Temple and Schur bounds for Mn₃ as a triangle

Sites 1, 3 are Mn⁴⁺ (s = 3/2); site 2 is Mn³⁺ (s = 2). H = Σ J Sᵢ·Sⱼ over 3 bonds (model values, cm⁻¹):
J = 60 on 1–2
J = 50 on 2–3
J = 15 on 1–3
Bound E(S), the lowest energy of total spin S, and find the ground state's spin.

Bounds are rounded outwards (lower ones down, upper ones up), and the terms of Schur's sum are rounded up. Errors and differences come from the printed numbers.

With S(…) summing spins, H is H₀ = 15 S₁·S₃ + 50 S(1,3)·S₂ plus V = 10 S₁·S₂. If S(1,3) has spin a, H₀ has Kambe's levels ε = −17.5 a(a+1) + 25 S(S+1) − 206.25. Also 10 S₁·S₂ ≥ −10×(3/2)×(2 + 1) = −45.

By Weyl, a sector's nth level is at least its nth ε − 45; ρ is this bound for n = 2. Its first Kambe state has ⟨H⟩ = η ≥ E, where each bond of V adds J × projection factors × the dot product of the groups it joins. V's squared elements w to other states follow from 6j symbols, and only nonzero ones are listed. Temple gives E ≥ η − Σw/(ρ − η) if η < ρ. The Schur complement gives E ≥ L if L < ρ and Σ w/(ε − 45 − L) ≤ η − L.

S = 1, 3 multiplets: a = 3 at ε = −366.25, 2 at −261.25, 1 at −191.25.
  η = −366.25 + 10×(1/2)×(−8) = −406.25, and ρ = −306.25.
  To a = 2 at −261.25: w = 10²×7/10 = 70
  Temple: E ≥ −406.25 − 70/100 ≥ −406.950.
  Schur: L = −406.946 works, as 70/100.696 ≤ 0.6952 ≤ 0.696.

S = 0, 1 multiplet: a = 2 at ε = −311.25.
  η = −311.25 + 10×(1/2)×(−6) = −341.25, which is E.

Diagonalization certifies −406.83486 ≤ E(1) ≤ −406.83485. Errors from that upper end, relative to η − E ≈ −406.25 + 406.83485 = 0.58485, with Schur and Ritz keeping the lowest Kambe states exactly:
  Weyl: ≥ −411.25 (755%)
  Temple: ≥ −406.950 (20%)
  1 state: ≥ −406.946 (19%), ≤ −406.25 (100%)
  2 states: ≥ −406.83563 (0.13%), ≤ −406.8305 (0.74%)
Second-order perturbation theory, −406.25 − 70/105 ≈ −406.917, is too low by 14% of η − E.

For other spins Weyl gives E(2) ≥ −311.25 from a = 3, E(3) ≥ −161.25 from a = 3, E(4) ≥ 38.75 from a = 3, and no less for the rest. So S = 1 is lowest, by between −341.25 + 406.83485 = 65.58485 and −341.25 + 406.83486 = 65.58486 cm⁻¹.